Stretching zero-point energy of 2-aminopropionitrile

Consider the 6 bonds to hydrogen of 2-aminopropionitrile (SMILES CC(N)C#N), with the dihedral C(also bonded to N)–C–N–(lone pair) near 60°, leaving out all other motion: 1 is N–H (1.020 Å, a = 2.15 Å⁻¹); 2 is N–H (1.020 Å, a = 2.15 Å⁻¹); 3 is C–H (1.112 Å, a = 2.02 Å⁻¹); 4 is C–H (1.100 Å, a = 1.92 Å⁻¹); 5 is C–H (1.102 Å, a = 1.93 Å⁻¹); 6 is C–H (1.100 Å, a = 1.92 Å⁻¹). With Δrᵢ a bond's extension and aᵢ its Morse parameter, let xᵢ = aᵢΔrᵢ ∈ ℝ, pᵢ = −i∂/∂xᵢ and yᵢ = 1 − exp(−xᵢ). Wilson's kinetic matrix and B3LYP/def2-SVP force constants, rounded and without couplings under 0.4%, give symmetric matrices g and f. In cm⁻¹, H = p·gp + y·fy, with

p·gp = 82.9(p₁² + p₂²) + 74p₃² + 66.8(p₄² + p₆²) + 67.5p₅² − 3.2(p₁p₂ + p₄p₅) − 3.4p₄p₆ − 3.3p₅p₆,
y·fy = 38000(y₁² + y₂²) + 29400y₃² + 36600y₄² + 35600y₅² + 36700y₆².

Bound its lowest eigenvalue E. All claims are about this model, not about experiment.

Bounds, including any figure marked "at least", are rounded outwards (lower ones down, upper ones up); within lower bounds, ε and d·η/2 are rounded up, and the bonds' energies down. The percentages below come from the printed numbers.

Uncoupled, each bond would be a Morse oscillator with energy √(gᵢᵢfᵢᵢ) − gᵢᵢ/4, in all 1754.1553 + 1754.1553 + 1456.4915 + 1546.9112 + 1533.2863 + 1549.0458 = 9594.0454. Since |2gᵢⱼpᵢpⱼ| ≤ ε(gᵢᵢpᵢ² + gⱼⱼpⱼ²) for ε = |gᵢⱼ|/√(gᵢᵢgⱼⱼ), and likewise for f, paying for the cross terms leaves the shares (0.98, 0.98, 1, 0.95, 0.951, 0.949) of the gᵢᵢ and (1, 1, 1, 1, 1, 1) of the fᵢᵢ. So E ≥ 1736.73 + 1736.73 + 1456.49 + 1508.15 + 1495.65 + 1509.44 = 9443.19, and with one quantum in bond 3 the next level is at least 12245.17.

Completing a square with any vector field F(x) gives p·gp ≥ div F − F·g⁻¹F. Take F = N(y − η) for a matrix N with diagonal d, so that div F = Σdᵢ(1 − yᵢ), and put η = f⁻¹d/2. What remains is a quadratic form, and

E ≥ tr N − d·η/2 whenever f − Nᵀg⁻¹N ⪰ 0.

For N = diag(1757.6, 1757.6, 1474.9, 1524.6, 1511.9, 1526.2) that matrix has the pivots 722, 5.95, 3.65, 1760, 1290, 7.96, and E ≥ 9552.8 − 106.95. The choice N = √(gf) makes the matrix vanish. Its trace is half the sum of the harmonic frequencies 2950.0, 3040.4, 3148.1, 3169.1, 3515.3, 3583.9, which before their rounding is at least 9703.3864. It has d = (1774.80, 1774.80, 1474.99, 1563.37, 1549.93, 1565.50) and η = (0.0234, 0.0234, 0.0251, 0.0214, 0.0218, 0.0213), whose unrounded values give d·η/2 ≤ 110.2058.

From above, take the product of exp(−bᵢ(1 − mᵢ)xᵢ + bᵢyᵢ), with b = (21.41, 21.41, 19.93, 23.41, 22.97, 23.44) and means ⟨y⟩ = m = (0.0234, 0.0234, 0.0251, 0.0214, 0.0218, 0.0213). Its energy is 4741.977 (kinetic) + 4741.602 (variances) + 110.467 (m·fm). Ritz's method multiplies it by polynomials in y. Each distance below is to the best opposite bound, 9593.187226 or 9593.187227, relative to the anharmonic correction 110.2058.

method | bound | distance | time
N diagonal | ≥ 9445.85 | 134% | 20 ms
N on bonds that meet (14 entries) | ≥ 9593.1806 | 0.0060% | 20 ms
N full (36 entries) | ≥ 9593.1806 | 0.0060% | 9 ms
degree 0 (1 function) | ≤ 9594.05 | 0.78% | 60 ms
degree 2 (28 functions) | ≤ 9593.201 | 0.012% | 60 ms
degree 4 (210 functions) | ≤ 9593.187245 | 1.7×10⁻⁵% | 50 ms
degree 6 (924 functions) | ≤ 9593.187227 | 9.1×10⁻⁷% | 60 ms

Temple's inequality, with the variance 0.001232 at degree 6 and the next level's bound 12245.17, gives E ≥ 9593.187226. That beats the full N. So 9593.187226 ≤ E ≤ 9593.187227 for 2-aminopropionitrile, and the uncoupled value is too high by at least 0.85.

Forcing some entries of N to zero, and maximizing its trace again, shows what the 5 kinds of pair with the largest |NᵢⱼNⱼᵢ| are worth; the loss is the fall in the lower bound. Couplings are relative to the geometric mean of the diagonal, and the correlation of the y's is the Ritz state's.

pairs | bonds | in g | in f | correlation | loss
(4,6) | C–H, C–H | −0.025 | 0 | −0.013 | 39
(5,6) | C–H, C–H | −0.025 | 0 | −0.012 | 38
(4,5) | C–H, C–H | −0.024 | 0 | −0.012 | 36
(1,2) | N–H, N–H | −0.019 | 0 | −0.010 | 33
(1,3) | N–H, C–H | 0 | 0 | 0.000 | <0.3

For other masses, recalculate the full N, and the Ritz value at degree 6 with b and m adapted to the new g. A deuteron on bond 1 makes g₁₁ = 44.27 and 9124.8828 ≤ E ≤ 9124.8898. A deuteron on bond 2 makes g₂₂ = 44.27 and 9124.8828 ≤ E ≤ 9124.8898. A deuteron on bond 3 makes g₃₃ = 39.9 and 9209.7931 ≤ E ≤ 9209.7997. A deuteron on bond 4 makes g₄₄ = 35.99 and 9184.7063 ≤ E ≤ 9184.7140. A deuteron on bond 5 makes g₅₅ = 36.37 and 9188.4195 ≤ E ≤ 9188.4272. A deuteron on bond 6 makes g₆₆ = 35.99 and 9184.1303 ≤ E ≤ 9184.1381. These brackets do not decide which site is lowest.

Gaps and ratios use the printed bounds unless stated. Intermediate decimals and uncertified values are each rounded from full precision. The final lower bound is from Temple's inequality.